The Ising ferromagnet in a field on a three-dimensional net with coordination 3, 4, 5 and 6, from its Lee–Yang zeros

The infinite net has sites A to E in each cell (r₁,r₂,r₃). The bonds are A–B, A–C, A–D(0,−1,0), B–B(0,0,1), B–C(−1,0,0), B–D, B–E(0,−1,0), C–D, C–E(1,0,0), D–D(0,0,1), D–E, E–E(0,0,1) and their translates, where a bare letter means cell 0. Relative to all spins up, each bond of unlike spins has weight u = e^(−2βJ) = 3/4, and each down spin z = e^(−2βh) = 1/2. Bound p = lim (ln Z)/N per site.

Bounds are rounded outwards (lower ones down, upper ones up), and the table's gaps come from the printed numbers.

By Lee and Yang all zeros lie at z = e^(iθ), so p is the mean of g(x) = ½ ln(1/4 + (1/2)x) over x = 2 − 2cos θ in [0, 4], and g's derivatives alternate in sign. The cluster expansion p = Σ bₖzᵏ gives cₖ = ⟨cos kθ⟩ = −k bₖ, and then ⟨x⟩ = 2 − 2c₁, ⟨x²⟩ = 6 − 8c₁ + 2c₂, and so on.

A cell has one site of coordination 3, one site of coordination 4, one site of coordination 5 and two sites of coordination 6, twelve bonds, no triangles and six four-rings. Expanding the density of down spins on Weitz's tree of self-avoiding walks gives, per cell of five sites:
5b₁ = u³ + u⁴ + u⁵ + 2u⁶, so c₁ ≈ −0.2663
5b₂ = u⁵ − (1/2)u⁶ + 2u⁷ + (5/2)u⁸ − u⁹ − (1/2)u¹⁰ − 2u¹¹ − 4u¹², so c₂ ≈ −0.1405
5b₃ = (16/3)u⁹ + u¹⁰ + 2u¹¹ + (10/3)u¹² − 18u¹³ − 13u¹⁴ + (7/3)u¹⁵ − 3u¹⁶ + 9u¹⁷ + (38/3)u¹⁸, so c₃ ≈ −0.07664
5b₄ = (3/2)u¹⁰ + 5u¹¹ + (27/4)u¹² + 21u¹³ − 11u¹⁴ − 56u¹⁵ − (79/4)u¹⁶ − 44u¹⁷ − (33/2)u¹⁸ + 113u¹⁹ + (271/4)u²⁰ + 7u²¹ + 18u²² − 46u²³ − 48u²⁴, so c₄ ≈ −0.05920
5b₅ = 3u¹² + 5u¹³ + 32u¹⁴ + (251/5)u¹⁵ − 49u¹⁶ − 74u¹⁷ − 150u¹⁸ − 346u¹⁹ + (671/5)u²⁰ + 493u²¹ + 211u²² + 438u²³ + 100u²⁴ − (3529/5)u²⁵ − 405u²⁶ − 106u²⁷ − 76u²⁸ + 246u²⁹ + (1002/5)u³⁰, so c₅ ≈ −0.02530
The next cₖ are about −0.00349, 0.0136, 0.0228, 0.0257.

For k = 0, 1, …, the moments mₖ = ⟨xᵏ⟩ begin 1, 12967/5120, then about 7.84955, 26.4570, 93.0687, 335.904. The means of (4 − x)xᵏ begin 7513/5120, then about 2.28092, 4.94117, 12.7594, 36.3711. These means, and the rules and series below, use the unrounded cₖ.

A Gauss, Radau or Lobatto rule replaces the spectrum by a few weighted nodes with the same moments up to order K, fixing none, one or both ends of x's range as nodes. The others are the roots of a polynomial that is orthogonal under the weight which vanishes at those ends. The rule integrates a Hermite interpolant of g, whose remainder has one sign, so rules with a node at 0 give lower bounds and the others upper bounds.
K = 1: Lobatto gives 0.36685 g(0) + 0.63315 g(4) ≈ −0.2543 + 0.2567, so p ≥ 0.002.
   Gauss gives g(2.533), so p ≤ 0.209.
K = 2: Radau gives 0.1829 g(0) + 0.8171 g(3.099) ≈ −0.127 + 0.240, so p ≥ 0.113.
   Radau gives 0.60001 g(1.5544) + 0.4000 g(4) ≈ 0.0081 + 0.1622, so p ≤ 0.171.
K = 3: Lobatto gives 0.1036 g(0) + 0.57420 g(2.1663) + 0.3222 g(4) ≈ −0.0718 + 0.0826 + 0.1306, so p ≥ 0.141.
   Gauss, from the roots of x² − 4.582x + 3.755, gives 0.4012 g(1.069) + 0.59883 g(3.5132) ≈ −0.049 + 0.209, so p ≤ 0.160.
K = 4: Radau, from the roots of x² − 5.20059x + 5.67210, gives 0.06180 g(0) + 0.424536 g(1.55654) + 0.51366 g(3.6441) ≈ −0.04284 + 0.00592 + 0.18711, so p ≥ 0.1501.
   Radau, from the roots of x² − 3.639x + 2.289, gives 0.2902 g(0.8088) + 0.4627 g(2.830) + 0.24712 g(4) ≈ −0.06153 + 0.11795 + 0.10020, so p ≤ 0.1567.

Gaps are relative to the last row's midpoint, p ≈ 0.155.
K | p ≥ | p ≤ | gap/p
5 | 0.1532 | 0.1556 | 1.5%
6 | 0.15430 | 0.15518 | 0.57%
7 | 0.15471 | 0.15505 | 0.22%
8 | 0.15486 | 0.15500 | 0.090%
9 | 0.154924 | 0.154975 | 0.033%
These rules and 9 exact moments took 9 s. The cluster expansion begins with about 0.13315 + 0.017557 + 0.0031934 + 0.00092497 ≈ 0.1548. Over a range of z, K = 8 gives:
z | p ≥ | p ≤
1/10 | 0.027360 | 0.027361
1/4 | 0.071428 | 0.071429
1/2 | 0.15486 | 0.15500
3/4 | 0.2527 | 0.2555
9/10 | 0.314 | 0.325

The magnetization is M = ⟨(3/4)/(1/4 + (1/2)x)⟩. That function's derivatives have the opposite signs, so the K = 9 rules swap sides and give 0.63557 ≤ M ≤ 0.63646. Using only |cₖ| ≤ 1 beyond order 9 would leave a gap of 0.00036 in p, 7.1 times the one in the row K = 9.